A ring of 21 squares around 1/3 of a flux quantum

· · · · · A ·
· · B C D E F
G H I ○ J K L
M N ○ ○ O P ·
Q R S T U · ·

A flux f = 1/3 threads the hole ○, and the lettered unit squares are field-free, with Neumann walls. Bound the lowest eigenvalue λ₁ of the continuum magnetic Laplacian.

Bounds, including those on the difference between two levels, are rounded outwards (lower ones down, upper ones up). Gaps and that difference come from the printed bounds.

For an upper bound, let ψ have constant modulus, and let its phase change only across the strips from the hole to the outside: C, S and T of length 1; BI, MN and OP of length 2; GHI and JKL of length 3. They cross at right angles in I, and add like resistors, to Σ1/length = 31/6, so λ₁ ≤ (2π/3)²/(21×31/6) ≤ 0.0405.

From below, split ψ into its means on the squares and a remainder, which costs at least π². That gives 1/λ₁ ≤ 1/a + 1/π², where a is the lowest level of the squares' graph Laplacian, with the phase 2π/3 on RS. Less 0.0188, that matrix has these Gaussian pivots:

square | neighbours | diagonal | pivot
A | E | 0.9812 | 0.981
B | C I | 1.9812 | 1.981
C | B D | 1.9812 | 1.476
D | C E J | 2.9812 | 2.304
E | A D F K | 3.9812 | 2.528
F | E L | 1.9812 | 1.586
G | H M | 1.9812 | 1.981
H | G I N | 2.9812 | 2.476
I | B H | 1.9812 | 0.838
J | D K O | 2.9812 | 2.415
K | E J L P | 3.9812 | 2.854
L | F K | 1.9812 | 0.740
M | G N Q | 2.9812 | 2.321
N | H M R | 2.9812 | 1.637
O | J P U | 2.9812 | 2.363
P | K O | 1.9812 | 0.559
Q | M R | 1.9812 | 1.347
R | N Q S | 2.9812 | 0.993
S | R T | 1.9812 | 0.974
T | S U | 1.9812 | 0.955
U | O T | 1.9812 | 0.0018

All 21 are positive, so a > 0.0188 and λ₁ ≥ 0.0187. On Crouzeix–Raviart triangles of diameter h:

h | edges | Liu's bound | linear Ritz | gap/Ritz | time
1 | 142 | 0.0213 | 0.0271 | 21% | 20 ms
1/2 | 536 | 0.0227 | 0.0251 | 9.6% | 50 ms
1/4 | 2080 | 0.02337 | 0.02429 | 3.8% | 80 ms
1/8 | 8192 | 0.02363 | 0.02400 | 1.5% | 0.4 s

Given Liu's bound on a higher level, Lehmann–Goerisch with quartic elements encloses two.

f | graph bound | given | λ₁ | λ₂ | strips' bound
1/16 | 0.000688 | λ₃ ≥ 0.397 | 0.0008701 to 0.0008702 | 0.1329 to 0.1331 | π²/6944 ≤ 0.00143
1/8 | 0.00273 | λ₃ ≥ 0.404 | 0.003468 to 0.003469 | 0.1268 to 0.1269 | π²/1736 ≤ 0.00569
1/4 | 0.0107 | λ₃ ≥ 0.427 | 0.01365 to 0.01366 | 0.1062 to 0.1063 | π²/434 ≤ 0.0228
1/3 | 0.0187 | λ₃ ≥ 0.443 | 0.02380 to 0.02381 | 0.08944 to 0.08945 | 8π²/1953 ≤ 0.0405
3/8 | 0.0234 | λ₃ ≥ 0.451 | 0.02967 to 0.02968 | 0.08096 to 0.08098 | 9π²/1736 ≤ 0.0512
7/16 | 0.0306 | λ₃ ≥ 0.459 | 0.03879 to 0.03880 | 0.06920 to 0.06922 | 7π²/992 ≤ 0.0697
1/2 | 0.0350 | λ₃ ≥ 0.461 | 0.04435 to 0.04437 | 0.06273 to 0.06274 | 2π²/217 ≤ 0.0910

At f = 1/2 they avoid crossing by 0.0183 to 0.0184, and the lower quartic state has these probabilities, in percent and uncertified:

   ·    ·    ·    ·    · 10.0    ·
   ·    ·  3.8  5.7  8.0  9.4 10.0
 0.7  1.2  2.4    ○  7.9  8.8  9.7
 0.4  0.4    ○    ○  6.5  7.8    ·
 0.2 <0.1  0.4  2.2  4.5    ·    ·